Critical couplings of the Woods–Saxon well of radius 2, from Birman–Schwinger traces

In the continuum in three dimensions, H = −∇² − g v(r) (ħ = 1, mass ½), with v(r) = 1/(1 + e^(r − 2)). Bound states with ℓ = 3 appear at couplings g₁ < g₂ < …. Bound the first two from the sums Tₙ = Σⱼ gⱼ⁻ⁿ, then repeat for ℓ = 4 and for ℓ = 5.

Bounds are rounded outwards (lower ones down, upper ones up). Percentages come from the printed numbers.

At zero energy the radial function is r³f, with f″ + 8f′/r = −g v f and f(0) = 1. It decays when the Jost function D(g) = f(∞) vanishes. Expanding f = Σ(−g)ⁿfₙ gives f₀ = 1 and fₙ₊₁(r) = ∫₀^r s v(s) [1 − (s/r)⁷] fₙ(s) ds/7, and these nested integrals were enclosed with piecewise Taylor polynomials in 0.6 s. With D = Σ(−g)ⁿdₙ:

d₁ = ∫ r v dr/7 ≈ 0.5019888
d₂ ≈ 0.1097098, d₃ ≈ 0.01411622, d₄ ≈ 0.001217410, d₅ ≈ 0.00007582400, d₆ ≈ 3.583315×10⁻⁶

Decimals are shown rounded, and later steps use unrounded values. D is the determinant Π(1 − g/gⱼ) of a positive kernel, so T₁ = d₁, T₂ = d₁T₁ − 2d₂, and so on by Newton's identities:

T₂ ≈ 0.25199275 − 0.21941967 ≈ 0.03257308
T₃ ≈ 0.016351320 − 0.055073109 + 0.042348668 ≈ 0.003626879
T₄ ≈ 0.0018206525 − 0.0035735871 + 0.0070861856 − 0.0048696387 ≈ 0.0004636123
T₅ ≈ 0.00006262669, T₆ ≈ 8.681027×10⁻⁶

Positivity means Tₙ^(−1/n) < g₁ < Tₙ₋₁/Tₙ. By Bonferroni's inequalities, the first zero of D cut off at order n is a lower bound for odd n and an upper one for even n. A validated node count gives 7.0145 < g₁ < 7.0146, and brackets give each printed bound's relative error, from the middle of that interval.

n | Tₙ^(−1/n) | Tₙ₋₁/Tₙ | zero at order n
1 | 1.99 (72%) | none | 1.99 (72%)
2 | 5.54 (21%) | 15.42 (120%) | none
3 | 6.50 (7.3%) | 8.99 (28%) | 3.42 (51%)
4 | 6.81 (2.9%) | 7.83 (12%) | none
5 | 6.928 (1.2%) | 7.41 (5.6%) | 4.91 (30%)
6 | 6.975 (0.56%) | 7.22 (2.9%) | none

Four traces also define a 2×2 Ritz problem, (T₁ − gT₂)(T₃ − gT₄) = (T₂ − gT₃)², or g² − 58.85354g + 390.1570 = 0. Its roots G₁ ≈ 7.6144 and G₂ ≈ 51.239 give g₁ ≤ 7.62, 1.3 times closer than T₃/T₄, and g₂ ≤ 51.3. Taking G₂⁻⁴ ≈ 1.45×10⁻⁷ out of T₄ raises that trace's bound from 6.81492 to g₁ ≥ 6.81546, which removes 0.27% of its error. Taking G₁⁻³ ≈ 0.0022651 out of T₃ gives g₂ ≥ 9.0, which is 28% below the node count's g₂ ≈ 12.471.

For ℓ = 4, the kernel is [1 − (s/r)⁹]/9:
d₁ = ∫ r v dr/9 ≈ 0.3904357
d₂ ≈ 0.06846853, d₃ ≈ 0.007250247, d₄ ≈ 0.0005253968
T₂ ≈ 0.1524401 − 0.1369371 ≈ 0.01550300
T₃ ≈ 0.006052926 − 0.02673256 + 0.02175074 ≈ 0.001071106
T₄ ≈ 0.000418198173 − 0.001061467750 + 0.002830755435 − 0.002101587154 ≈ 0.00008589870
Then g² − 91.81566g + 964.4072 = 0, so 10.38 ≤ g₁ ≤ 12.1 and, from T₄, 12.6 ≤ g₂ ≤ 79.8.

For ℓ = 5, the kernel is [1 − (s/r)¹¹]/11:
d₁ = ∫ r v dr/11 ≈ 0.3194474
d₂ ≈ 0.04675176, d₃ ≈ 0.004202103, d₄ ≈ 0.0002622445
T₂ ≈ 0.102046652 − 0.093503524 ≈ 0.008543128
T₃ ≈ 0.00272908008 − 0.01493472963 + 0.01260631009 ≈ 0.0004006605
T₄ ≈ 0.00012798998 − 0.00039940627 + 0.00134235106 − 0.00104897783 ≈ 0.00002195694
Then g² − 132.7513g + 2033.302 = 0, so 14.60 ≤ g₁ ≤ 17.7 and, from T₄, 17.1 ≤ g₂ ≤ 115.1.

In these two cases node counts give g₁ ≈ 10.865 and 15.537, and g₂ ≈ 17.441 and 23.232, so g₂/g₁ goes from 1.78 to 1.61 and 1.50. Bargmann's 1/T₁ now falls short of g₁ by 76% and 80%, and T₂^(−1/2) by 26% and 30%. These intervals don't order the second ℓ = 3 level and the first ℓ = 5 level, which the node count puts at g ≈ 12.471 and 15.537.